Casimir bounds for Cr₅V₄ as a 9-site fragment of the kagome lattice

Sites 1, 2, 4, 5 are V⁴⁺ (s = 1/2); sites 3, 6, 7, 8, 9 are Cr³⁺ (s = 3/2). H = Σ J Sᵢ·Sⱼ over 11 bonds (model values, cm⁻¹):
J = 20 on 1–2, 1–3, 2–3, 3–4, 3–5, 4–5, 5–6, 5–7
J = 10 on 6–7, 6–8, 7–9
Bound E₀, the lowest of its 16,384 energies, by splitting H into solvable pieces.

Bounds are rounded outwards (lower ones down, upper ones up). Gaps, the slack and its shares come from the printed numbers.

If H is a sum of pieces, E₀ is at least the sum of their lowest eigenvalues. S(A) sums the spins on the sites A, so S(A)² = Σ s(s+1) + 2Σ Sᵢ·Sⱼ. Two such spins of sizes a and b, coupled to c (written a ⊗ b → c), have S(A)·S(B) = [c(c+1) − a(a+1) − b(b+1)]/2. Images are under the 4 symmetries generated by (6 7)(8 9) and (1 2).

Minimizing each bond, E₀ ≥ −2×20×(1/2)×(1/2 + 1) − 6×20×(1/2)×(3/2 + 1) − 3×10×(3/2)×(3/2 + 1) = −292.5. That would need S₆·S(5,7,8) = −1.25 − 2×3.75 = −8.75, below its minimum −6.75.

A star is a site with some of its neighbours. A linear program shares the couplings among stars:
  10 S₃·S(1,2,4,5) ≥ −10×(3/2)×(2 + 1) = −45
  10 S₅·S(3,4,6,7) ≥ −10×(1/2)×(5 + 1) = −30
  5 S₆·S(5,7,8) ≥ −5×(3/2)×(7/2 + 1) = −33.75; likewise S₇·S(5,6,9)
  10 S₁·S(2,3) ≥ −10×(1/2)×(2 + 1) = −15; likewise S₂·S(1,3)
  10 S₄·S(3,5) ≥ −10×(1/2)×(2 + 1) = −15
  5 S₆·S(5,8) ≥ −5×(3/2)×(2 + 1) = −22.5; likewise S₇·S(5,9)
Pairs in several pieces get their full J: 2×10 = 20 on 1–2, 1–3, 3–4, 3–5, 4–5; 10 + 2×5 = 20 on 5–6; 2×5 = 10 on 6–7, 6–8 (and pairs equivalent by symmetry). So E₀ ≥ −45 − 30 − 2×33.75 − 2×15 − 15 − 2×22.5 = −232.5. No weights do better: ⟨Sᵢ·Sⱼ⟩ = −0.25 on 1–2, 4–5; −1.25 on 1–3, 2–3, 3–4; −0.75 on 3–5; −1 on 5–6, 5–7; −2.25 on 6–7; −3.5 on 6–8, 7–9 obeys all such inequalities at this energy. But it makes S(1,2,3)² = 5.25 + 2×(−0.25 − 2×1.25) = −0.25, below its minimum 0.75.

Adding triangles:
  10 S(1,2,3)² ≥ 10×(1/2)×(3/2) = 7.5
  10 S(3,4,5)² ≥ 10×(1/2)×(3/2) = 7.5
  5 S(5,6,7)² ≥ 5×(1/2)×(3/2) = 3.75
  10 S₆·S(5,8) ≥ −10×(3/2)×(2 + 1) = −45; likewise S₇·S(5,9)
Pairs in several pieces get their full J: 2×10 = 20 on 5–6 (and pairs equivalent by symmetry). Subtract the squares' s(s+1) terms, 45×0.75 + 30×3.75 = 146.25. So E₀ ≥ 7.5 + 7.5 + 3.75 − 2×45 − 146.25 = −217.5.

S(A)², S(B)² and S(A)·S(B) commute, so mixed pieces are solvable too, bonded or not:
  10 S(1…5)² ≥ 10×(1/2)×(3/2) = 7.5
  6 S(5,6)·S(7,8) + 6 S(5,6)² + S(7,8)² is least at 2 ⊗ 3 → 1: 6×(−8) + 6×6 + 12 = 0 [2 images]
  −2 S(6,8)·S(7,9) + S(6,8)² + S(7,9)² is least at 0 ⊗ 0 → 0: −2×0 + 0 + 0 = 0
  −8 S₅·S(8,9) + S(8,9)² is least at 1/2 ⊗ 2 → 5/2: −8×1 + 6 = −2
  S(5,6,8)² ≥ (1/2)×(3/2) = 0.75; likewise S(5,7,9)²
  −20 S₁·S₄ ≥ −20×(1/2)×(1/2) = −5; likewise S₂·S₄
  −20 S₁·S₅ ≥ −20×(1/2)×(1/2) = −5; likewise S₂·S₅
Pairs in several pieces get their full J: 20 − 20 = 0 on 1–4, 1–5; 12 + 6 + 2 = 20 on 5–6; 6 + 2 − 8 = 0 on 5–8; 2×6 − 2 = 10 on 6–7; 6 + 2×2 = 10 on 6–8; 2 − 2 = 0 on 6–9, 8–9 (and pairs equivalent by symmetry). Subtract the squares' s(s+1) terms, 54×0.75 + 36×3.75 = 175.5. So E₀ ≥ 7.5 − 2 + 2×0.75 − 2×5 − 2×5 − 175.5 = −188.5.

Any state's mean energy bounds E₀ from above. A collinear state with 3, 7, 8 down frustrates 1–2, 4–5, 5–6 and gives −3×22.5 − 5×15 + 2×5 + 15 = −117.5. In a coupled state Sᵢ acts as gᵢS(A) (projection theorem), with g = 1 at first. Joining A to B adds the energy K times the product S(A)·S(B), where K = Σ J gᵢgⱼ over the bonds between them:
  Align S(1,2,4,5) to 2: g = 1/4, inner bonds 2×20×0.25 = 10.
  Align S(6,9) to 3: g = 1/2.
  Align S(7,8) to 3: g = 1/2.
  S(6,9) with S(7,8), 3 ⊗ 3 → 0: product (0 − 12 − 12)/2 = −12, K = 3×10×(1/2)×(1/2) = 7.5, energy −90.
  S(1,2,4,5) with S₃, 2 ⊗ 3/2 → 1/2: product (0.75 − 6 − 3.75)/2 = −4.5, K = 4×20×(1/4) = 20, energy −90.
So E₀ ≤ 10 − 2×90 = −170, with S = 1/2 carried by S(1…5).

method | certified E₀ | relative gap to −178.91
11 bonds | ≥ −292.50 | 63%
+ 33 stars | ≥ −232.50 | 30%
+ 3 triangles | ≥ −217.50 | 22%
11 pieces as above | ≥ −188.50 | 5.4%
best mixed pieces found (0.2 s) | ≥ −188.00 | 5.1%
SDP, ⟨O†O⟩ ≥ 0 for O linear in the spins (19 moments, <0.1 s) | ≥ −231.67 | 29%
SDP, O quadratic (223 moments, 0.1 s) | ≥ −181.43 | 1.4%
collinear | ≤ −117.50 | 34%
coupled | ≤ −170.00 | 5.0%
diagonalization (blocks ≤ 512, 0.2 s) | −178.92 to −178.91 | 0

Uncertified ⟨Sᵢ·Sⱼ⟩, averaged over images, in the ground state (coupled state in brackets): 0.25 (0.25) on 1–2, −1.16 (−1.13) on 1–3, −1.19 (−1.13) on 3–4, −0.83 (−1.13) on 3–5, 0.20 (0.25) on 4–5, −0.41 (0.00) on 5–6, −1.73 (−3.00) on 6–7, −3.37 (−3.00) on 6–8. The last split's slack, −178.91 + 188.5 = 9.59, divides among its pieces by how far their means in that state (from unrounded correlations) exceed their minima:
piece | mean | minimum | share with images
6 S(5,6)·S(7,8) + 6 S(5,6)² + S(7,8)² | 1.33 | 0 | 28%
−2 S(6,8)·S(7,9) + S(6,8)² + S(7,9)² | 2.6 | 0 | 27%
−20 S₁·S₅ | −4.23 | −5 | 16%
S(5,6,8)² | 1.31 | 0.75 | 12%
−8 S₅·S(8,9) + S(8,9)² | −0.9 | −2 | 11%
10 S(1…5)² | 8.01 | 7.5 | 5%
−20 S₁·S₄ | −4.979 | −5 | <0.5%
Rounding makes the shares total 99%.

Diagonalization finds S = 1/2 for the ground state. It puts other total spins, led by 3/2, above −173.22, so at least 5.69 cm⁻¹ higher.